The scattering length of the potential r e^(−r) − r e^(−3r) in the s wave, bounded by its Born series

In the continuum in three dimensions, H = −∇² + g v(r) (ħ = 1, mass ½), with v(r) = r e^(−r) − r e^(−3r). At zero energy and ℓ = 0 the radial function R approaches 1 − a/r. How tightly do N Born terms confine a at g = 4 and g = −0.41, and what changes with v multiplied by e^(−r)?

Bounds are rounded outwards (lower ones down, upper ones up), as is the limit on the eigenvalues x, but coefficients in formulas go to the nearest. Percentages, except shares of μ, come from the printed numbers.

Expand r R = Σ(−g)ⁿfₙ from the free solution f₀ = r. Later orders are bounded and solve −fₙ₊₁″ = v fₙ with fₙ₊₁(0) = 0. Then a = m₀g − m₁g² + m₂g³ − …, with mₙ = fₙ₊₁(∞).

v f₀ = r²e^(−r) − r²e^(−3r)
f₁ = 160/27 − (6 + 4r + r²)e^(−r) + (2/27 + 4r/27 + r²/9)e^(−3r)
m₀ = 160/27 ≈ 5.925926
v f₁ = 160r e^(−r)/27 − (6r + 4r² + r³)e^(−2r) − 160r e^(−3r)/27 + (164r/27 + 112r²/27 + 10r³/9)e^(−4r) − (2r/27 + 4r²/27 + r³/9)e^(−6r)
f₂ = 372047/46656 − (320/27 + 160r/27)e^(−r) + (15/4 + 37r/8 + 7r²/4 + r³/4)e^(−2r) + (320/729 + 160r/243)e^(−3r) − (541/1728 + 413r/576 + 157r²/432 + 5r³/72)e^(−4r) + (5/2916 + 37r/5832 + 7r²/972 + r³/324)e^(−6r)
m₁ = 372047/46656 ≈ 7.974258
m₂ ≈ 11.40756, m₃ ≈ 16.43517, m₄ ≈ 23.70195, m₅ ≈ 34.18671, m₆ ≈ 49.31054

These are moments of a positive measure μ on the eigenvalues x of the Birman–Schwinger kernel K = √v (−∇²)⁻¹ √v, and a = ∫ g dμ/(1 + gx). Here Tr K = 52/27 ≈ 1.9259, which exceeds each x, so 0 < x < 1/0.51. For g > −0.51, Jensen's inequality for dμ shows that (160g/27)/(1 + 372047g/276480) is below a for repulsion and above it for attraction. For x dμ it gives a ≤ 160g/27 − (372047g²/46656)/(1 + 1.43055g). For (1 − 0.51x)dμ, whose mean is (m₁ − 0.51m₂)/(m₀ − 0.51m₁) ≈ 1.15995, it gives a ≥ 4.55174g/(1 + 1.15995g) + 1.37419g/(1 + 100g/51). With m₀m₂ − m₁² ≈ 4.0116, m₀m₃ − m₁m₂ ≈ 6.4267 and m₁m₃ − m₂² ≈ 0.92585, the two-point Gauss rule sharpens the first formula to (160g/27 + 1.51942g²)/(1 + 1.60206g + 0.230795g²). Decimals are shown rounded, while these formulas, the Born sums and the bounds use unrounded ones. The tables use such rules for N moments, fixing nodes at the ends of the range as needed (Radau, Lobatto), and gaps are relative to a as found by direct integration.

At g = 4 the series diverges, its radius being below m₀/m₁ ≈ 0.7431:
N | Born sum | lower | upper | gap
1 | 23.70 | 2.68 | 23.8 | 485%
2 | −103.9 | 3.71 | 9.28 | 128%
3 | 626.2 | 3.84 | 4.73 | 20%
4 | −3581 | 4.325 | 4.65 | 7.5%
5 | 20690 | 4.329 | 4.3606 | 0.73%
6 | −119300 | 4.35413 | 4.3597 | 0.13%
7 | 688600 | 4.35419 | 4.354583 | 0.0090%
Direct integration (uncertified) gives 4.354539, so the upper bound has 91% of the slack at N = 4.

At g = −0.41 the sector has no bound state, since 0.41 < 0.51:
N | Born sum | lower | upper | gap
1 | −2.430 | −12.40 | −2.42 | 175%
2 | −3.770 | −9.27 | −5.41 | 68%
3 | −4.556 | −6.44 | −5.671 | 14%
4 | −5.021 | −5.767 | −5.69236 | 1.3%
5 | −5.295 | −5.6943 | −5.6927460 | 0.027%
6 | −5.458 | −5.692795 | −5.692755815 | 0.00069%
Direct integration (uncertified) gives −5.692755912, so the four-term sum misses by 12% and the Gauss rule by 0.0070%.

With v multiplied by e^(−r):
v f₀ = r²e^(−2r) − r²e^(−4r)
f₁ = 45/128 − (3/8 + r/2 + r²/4)e^(−2r) + (3/128 + r/16 + r²/16)e^(−4r)
m₀ = 45/128 = 0.3515625
v f₁ = 45r e^(−2r)/128 − (93r/128 + r²/2 + r³/4)e^(−4r) + (51r/128 + 9r²/16 + 5r³/16)e^(−6r) − (3r/128 + r²/16 + r³/16)e^(−8r)
f₂ = 290033/5308416 − (45/512 + 45r/512)e^(−2r) + (165/4096 + 193r/2048 + 7r²/128 + r³/64)e^(−4r) − (301/41472 + 119r/4608 + 7r²/288 + 5r³/576)e^(−6r) + (15/65536 + 37r/32768 + 7r²/4096 + r³/1024)e^(−8r)
m₁ = 290033/5308416 ≈ 0.05463645
m₂ ≈ 0.008991354, m₃ ≈ 0.001489111
Now Tr K = 7/32 = 0.21875, so 0 < x < 1/4.5. For g > −4.5, 0.266579g/(1 + 0.134111g) + 0.0849833g/(1 + 2g/9) ≤ a ≤ 45g/128 − 0.0546364g²/(1 + 0.164567g). At g = 4 that is 0.8739 ≤ a ≤ 0.87909, around the integrated 0.878279, a gap of 0.59% instead of 20%. The Gauss rule (45g/128 + 0.00984653g²)/(1 + 0.183418g + 0.00292969g²) gives a ≥ 0.878265. Numerically, the largest x is 1/6.032 instead of 1/0.6933, and its share of μ 93% instead of 92%.